Local-energy lower bounds in the M = 0⁺ sector of charges −2, −1, +2 with masses 1, 1, 6 in a plane

Particles 1, 2 and 3 have charges −2, −1, +2 and masses 1, 1, 6, and move in a continuous plane, with 1/r potentials. With ħ = 1,
H = p₁²/2 + p₂²/2 + p₃²/12 − 4/r₁ − 2/r₂ + 2/r₁₂,
where r₁ and r₂ are measured from particle 3 and p₃ = −p₁ − p₂.
The M = 0⁺ sector has angular momentum 0 and even parity under reflection. Its continuum starts at E∞ = −192/7, the 1s energy of the pair (1, 3), whose reduced mass is 6/7. Bound the bottom E₁ of its spectrum from below without knowing any higher level, with gaps relative to |E∞|.

Bounds and the final range are rounded outwards (lower ends down, upper ends up). Gaps come from the printed numbers.

Barta's inequality. Take φ = exp(−S), which needn't be normalizable. Writing ψ = φf gives ⟨H⟩ = ∫ |φ|² Σᵢ|∇ᵢf|²/(2mᵢ) + ⟨Hφ/φ⟩, so E₁ is at least the infimum of the local energy Hφ/φ = V + Σᵢ(ΔᵢS − |∇ᵢS|²)/(2mᵢ). The poles of the potential V cancel if S's slope in each distance is exactly that pair's reduced mass times its attraction, divided by ½ (in a plane), here (6/7) × 4/0.5, (6/7) × 2/0.5 and −0.5 × 2/0.5. That gives S₀ = (48/7)r₁ + (24/7)r₂ − 2r₁₂ and, with θᵢ the angle at particle i,
Hφ/φ = −268/7 + (96/7) cos θ₁ + (48/7) cos θ₂ − (192/49) cos θ₃.
This is least on a straight line, since a stationary triangle would need all three cosines' coefficients to share a strict sign. With particle 1, 2 or 3 in the middle it is −2404/49, −1732/49 or −676/49, so E₁ ≥ −2404/49. Dropping the repulsion and p₃² gives −40, which is better. From above, 140 Hylleraas terms give E₁ ≤ −27.42872.

Cubic corrections. Take S = S₀ + P/(ℓ² + r₁² + r₂²) with ℓ = 0.2, where the cubic P leaves those slopes unchanged wherever two particles meet. Hφ/φ is concave in P, so the best P solves a convex problem. Its terms were dropped one at a time, always the one least missed on a sample of triangles. The table admits them in the reverse order, and gives the best bound so far:
term added | E₁ ≥ | gap/|E∞|
r₂(r₁² − r₁₂²) | −2404/49 | 0.79
r₁₂² | −42.3 | 0.54
r₁³ | −36.17 | 0.32
[r₁r₂(r₁ + r₂ − r₁₂) + r₁₂(r₁² + r₂²)/2] | −35.7 | 0.30
r₁(r₂² − r₁₂²) | −35.28 | 0.29
r₁₂³ | −34.98 | 0.28
r₂³ | −33.58 | 0.22
r₁² | −32.83 | 0.20
r₂² | −32.49 | 0.18
r₁₂(r₁² − r₂²) | −32.39 | 0.18
With all the terms, ℓ = 0.07 gives −33.72, ℓ = 0.5 gives −33.24 and ℓ = 1 gives −35.8.

Certificates. Clearing denominators turns Hφ/φ − E into a polynomial of degree 11, and its Bernstein coefficients are checked to be nonnegative on boxes of size and shape that cover all triangles, however large. With P's coefficients rounded, which can cost a little,
P = 0.19r₁₂² − 1.3r₂(r₁² − r₁₂²) proves E₁ ≥ −42.5;
P = 0.19r₁₂² − 1.1r₁³ − 0.81r₂(r₁² − r₁₂²) proves E₁ ≥ −36.26;
P = 0.185r₁² + 0.119r₁₂² − 2.42r₁³ − 0.892r₂³ − 0.755r₁₂³ − 1.33r₁(r₂² − r₁₂²) − 1.72r₂(r₁² − r₁₂²) + 1.85[r₁r₂(r₁ + r₂ − r₁₂) + r₁₂(r₁² + r₂²)/2] proves E₁ ≥ −32.85. On a few triangles, the local energy of S₀ compares as follows with that for the last P, whose three parts use the unrounded slopes:
r₁, r₂, r₁₂ | Hφ/φ for S₀ | S's three slopes | V | terms linear in S | quadratic term | Hφ/φ
0.07, 0.14, 0.07 | −49.1 | 6.84, 3.01, −1.12 | −42.9 | 58.4 | −41.5 | −26.0
0.07, 0.35, 0.28 | −49.1 | 6.80, 2.45, 0.0958 | −55.7 | 61.2 | −32.9 | −27.4
0.07, 0.35, 0.42 | −13.8 | 6.90, 2.62, 0.132 | −58.1 | 59.5 | −30.0 | −28.6
0.14, 0.07, 0.07 | −35.3 | 5.82, 3.43, −1.18 | −28.6 | 37.0 | −28.5 | −20.1
0.14, 0.7, 0.7 | −30.6 | 6.69, 2.18, 0.353 | −28.6 | 28.2 | −30.2 | −30.6
0.28, 0.35, 0.07 | −49.1 | 5.77, 3.21, −1.39 | 8.6 | 0.8 | −34.0 | −24.6
0.35, 0.14, 0.28 | −30.3 | 4.36, 3.80, −0.213 | −18.57 | 22.72 | −20.79 | −16.64
0.42, 0.56, 0.7 | −24.6 | 5.04, 2.94, 0.274 | −10.238 | 6.154 | −21.427 | −25.511

What holds the cubic bound down at ℓ = 0.2. The dual optimum (uncertified) is a distribution over the triangles where Hφ/φ is least. Each row merges nearby triangles and shows the heaviest:
weight | r₁, r₂, r₁₂
46% | 0.140, 0.279, 0.379
17% | infinitely large, as ≈ 0 : 1.00 : 1.00 (flat)
15% | infinitely large, as 1.00 : 1.00 : ≈ 0 (flat)
14% | 0.0811, 0.0811, ≈ 0 (flat)
5% | ≈ 0, 0.260, 0.260 (flat)
3% | 0.188, ≈ 0, 0.188 (flat)
< 1% | all others

Higher degrees. Take S = S₀ + P/(ℓ² + r₁² + r₂²)ⁿ, with P of degree 2n + 1 and ℓ from a coarse scan:
n | coefficients | ℓ | E₁ ≥ | gap/|E∞| | seconds
1 | 10 | 0.2 | −32.39 | 0.18 | 2
2 | 40 | 0.2 | −27.863 | 0.016 | 10
3 | 98 | 0.3 | −27.4681 | 0.0014 | 60
So −27.4681 ≤ E₁ ≤ −27.42872. The binding energy lies between 0.00014 and 0.03953.